Two electrons in FH₆¹³⁺, with neighbouring nuclei 0.4 bohr apart

Nuclei of charges 9, 1, 1, 1, 1, 1 and 1 are fixed with the last six 0.4 bohr from the first, along ±x, ±y and ±z. In atomic units and in the continuum, an electron has h = −∇²/2 − Σ Zₖ/rₖ. Bound the lowest level E of H = h₁ + h₂ + 1/r₁₂.

Final and intermediate bounds are rounded outwards (lower ones down, upper ones up). Gaps come from the printed bounds.

1. The united atom. Sharing the kinetic energy and the repulsion as 3/5, 1/15, 1/15, 1/15, 1/15, 1/15, 1/15 makes H an average of ions of charge 15. Their bare ground state has ⟨r₁₂⟩ = 7/48, so Bazley's projection gives E ≥ −225 + min(48/7, 675/8) = −1527/7 ≥ −218.2.

2. The two lowest levels e₁ and e₂ of h. With K = (κ² − ∇²)/2, each 1/rₖ is K/κ on e^(−κrₖ) and at most K/(2κ) on its K-orthogonal complement (Coulomb Sturmians). In K's inner product their normalized overlap is S = (1 + κd)e^(−κd) at distance d. So h's nth level is at least −κ²/2 if Σ Zₖ + λₙ ≤ 2κ, where λₙ is the nth largest eigenvalue of SₖₗZₗ.
At κ = 12.1, S is at most 0.0462 (d = 0.4), 0.0084 (d = 0.4√2) and 0.0007 (d = 0.8), and λ₁ is at most the largest row sum with the weights 1, 0.052, 0.052, 0.052, 0.052, 0.052, 0.052:
nucleus 1: 9 + 0.312·0.0462 ≤ 9.015
nuclei 2, 3, 4, 5, 6 and 7: 1 + (9·0.0462 + 0.208·0.0084 + 0.052·0.0007)/0.052 ≤ 9.031
As 15 + 9.031 ≤ 2·12.1, e₁ ≥ −12.1²/2 ≥ −73.3.
At κ = 8.12, S, rounded up by less than 0.001, is 0.166, 0.057 and 0.012, and by interlacing λ₂ is at most the largest absolute row sum after removing nucleus 1:
nuclei 2, 3, 4, 5, 6 and 7: 1 + 4·0.057 + 0.012 = 1.24
As 15 + 1.24 ≤ 2·8.12, e₂ ≥ −33.0. Without repulsion, E ≥ −2·73.3 = −146.6.

3. Projecting on the unknown orbital. With Δ = e₂ − e₁, the dipole sum rule limits each coordinate's variance in h's ground state to 1/(2Δ), so ⟨r₁₂⟩ ≤ √(3/Δ) for two electrons in it. Bazley's bound 2e₁ + min(√(Δ/3), Δ) rises with both levels, so their lower bounds may stand in.
E ≥ −2·73.3 + min(√(40.3/3), 40.3) ≥ −143.0.

4. A trial state. Put both electrons in e^(−s) at nucleus 1, with s = 8.7r. Its kinetic energy is (1/2)·8.7², its self-repulsion is (5/8)·8.7, and its potential is 8.7·v(s), with v = 1/s − (1/s + 1)e^(−2s).
Charge 9 at the centre: v = 1.
Charge 6 at distance 0.4: s = 3.48 and v ≥ 0.28613.
So E ≤ 8.7² − 17.4·(9 + 6·0.28613) + (5/8)·8.7 ≤ −105.3.

Result: −143.0 ≤ E ≤ −105.3. Relative to the trial state's total binding, 105.3, the gaps are 107% (united atom), 39.2% (no repulsion) and 35.8% (sum rule). A Gaussian basis gives e₁ ≈ −55.5 and e₂ ≈ −22.5 (uncertified), with which step 3 would give −107.7.

Second case. Nuclei of charges 9, 1, 1, 1, 1, 1 and 1 are fixed with the last six 1.1 bohr from the first, along ±x, ±y and ±z.

1. The united atom. Sharing the kinetic energy and the repulsion as 3/5, 1/15, 1/15, 1/15, 1/15, 1/15, 1/15 makes H an average of ions of charge 15. Their bare ground state has ⟨r₁₂⟩ = 7/48, so Bazley's projection gives E ≥ −225 + min(48/7, 675/8) = −1527/7 ≥ −218.15.

2. The two lowest levels e₁ and e₂ of h.
At κ = 12.1, S is at most 0.0001 (d = 1.1), 0.0001 (d = 1.1√2) and 0.0001 (d = 2.2), and λ₁ is at most the largest row sum with the weights 1, 0.01, 0.01, 0.01, 0.01, 0.01, 0.01:
nucleus 1: 9 + 0.06·0.0001 ≤ 9.001
nuclei 2, 3, 4, 5, 6 and 7: 1 + (9·0.0001 + 0.04·0.0001 + 0.01·0.0001)/0.01 ≤ 1.091
As 15 + 9.001 ≤ 2·12.1, e₁ ≥ −12.1²/2 ≥ −73.21.
At κ = 8.01, S, rounded up by less than 0.001, is 0.002, 0.001 and 0.001, and by interlacing λ₂ is at most the largest absolute row sum after removing nucleus 1:
nuclei 2, 3, 4, 5, 6 and 7: 1 + 4·0.001 + 0.001 = 1.005
As 15 + 1.005 ≤ 2·8.01, e₂ ≥ −32.09. Without repulsion, E ≥ −2·73.21 = −146.42.

3. Projecting on the unknown orbital.
E ≥ −2·73.21 + min(√(41.12/3), 41.12) ≥ −142.72.

4. A trial state. Put both electrons in e^(−s) at nucleus 1, with s = 8.7r. Its kinetic energy is (1/2)·8.7², its self-repulsion is (5/8)·8.7, and its potential is 8.7·v(s), with v = 1/s − (1/s + 1)e^(−2s).
Charge 9 at the centre: v = 1.
Charge 6 at distance 1.1: s = 9.57 and v ≥ 0.10449.
So E ≤ 8.7² − 17.4·(9 + 6·0.10449) + (5/8)·8.7 ≤ −86.38.

Result: −142.72 ≤ E ≤ −86.38. Relative to the trial state's total binding, 86.38, the gaps are 153% (united atom), 69.5% (no repulsion) and 65.2% (sum rule). A Gaussian basis gives e₁ ≈ −45.95 and e₂ ≈ −15.57 (uncertified), with which step 3 would give −88.72.

Third case. Nuclei of charges 9, 1, 1, 1, 1, 1 and 1 are fixed with the last six 1.4 bohr from the first, along ±x, ±y and ±z.

1. The united atom. As in the last case.

2. The two lowest levels e₁ and e₂ of h.
At κ = 12.1, S is at most 0.0001 (d = 1.4), 0.0001 (d = 1.4√2) and 0.0001 (d = 2.8), and λ₁ is at most the largest row sum with the weights 1, 0.01, 0.01, 0.01, 0.01, 0.01, 0.01:
nucleus 1: 9 + 0.06·0.0001 ≤ 9.001
nuclei 2, 3, 4, 5, 6 and 7: 1 + (9·0.0001 + 0.04·0.0001 + 0.01·0.0001)/0.01 ≤ 1.091
As 15 + 9.001 ≤ 2·12.1, e₁ ≥ −12.1²/2 ≥ −73.21.
At κ = 8.01, S, rounded up by less than 0.001, is 0.001, 0.001 and 0.001, and by interlacing λ₂ is at most the largest absolute row sum after removing nucleus 1:
nuclei 2, 3, 4, 5, 6 and 7: 1 + 4·0.001 + 0.001 = 1.005
As 15 + 1.005 ≤ 2·8.01, e₂ ≥ −32.09. Without repulsion, E ≥ −2·73.21 = −146.42.

3. Projecting on the unknown orbital. As in the last case.

4. A trial state. Put both electrons in e^(−s) at nucleus 1, with s = 8.7r. Its kinetic energy is (1/2)·8.7², its self-repulsion is (5/8)·8.7, and its potential is 8.7·v(s), with v = 1/s − (1/s + 1)e^(−2s).
Charge 9 at the centre: v = 1.
Charge 6 at distance 1.4: s = 12.18 and v ≥ 0.082101.
So E ≤ 8.7² − 17.4·(9 + 6·0.082101) + (5/8)·8.7 ≤ −84.04.

Result: −142.72 ≤ E ≤ −84.04. Relative to the trial state's total binding, 84.04, the gaps are 160% (united atom), 74.2% (no repulsion) and 69.8% (sum rule). A Gaussian basis gives e₁ ≈ −44.79 and e₂ ≈ −14.41 (uncertified), with which step 3 would give −86.40.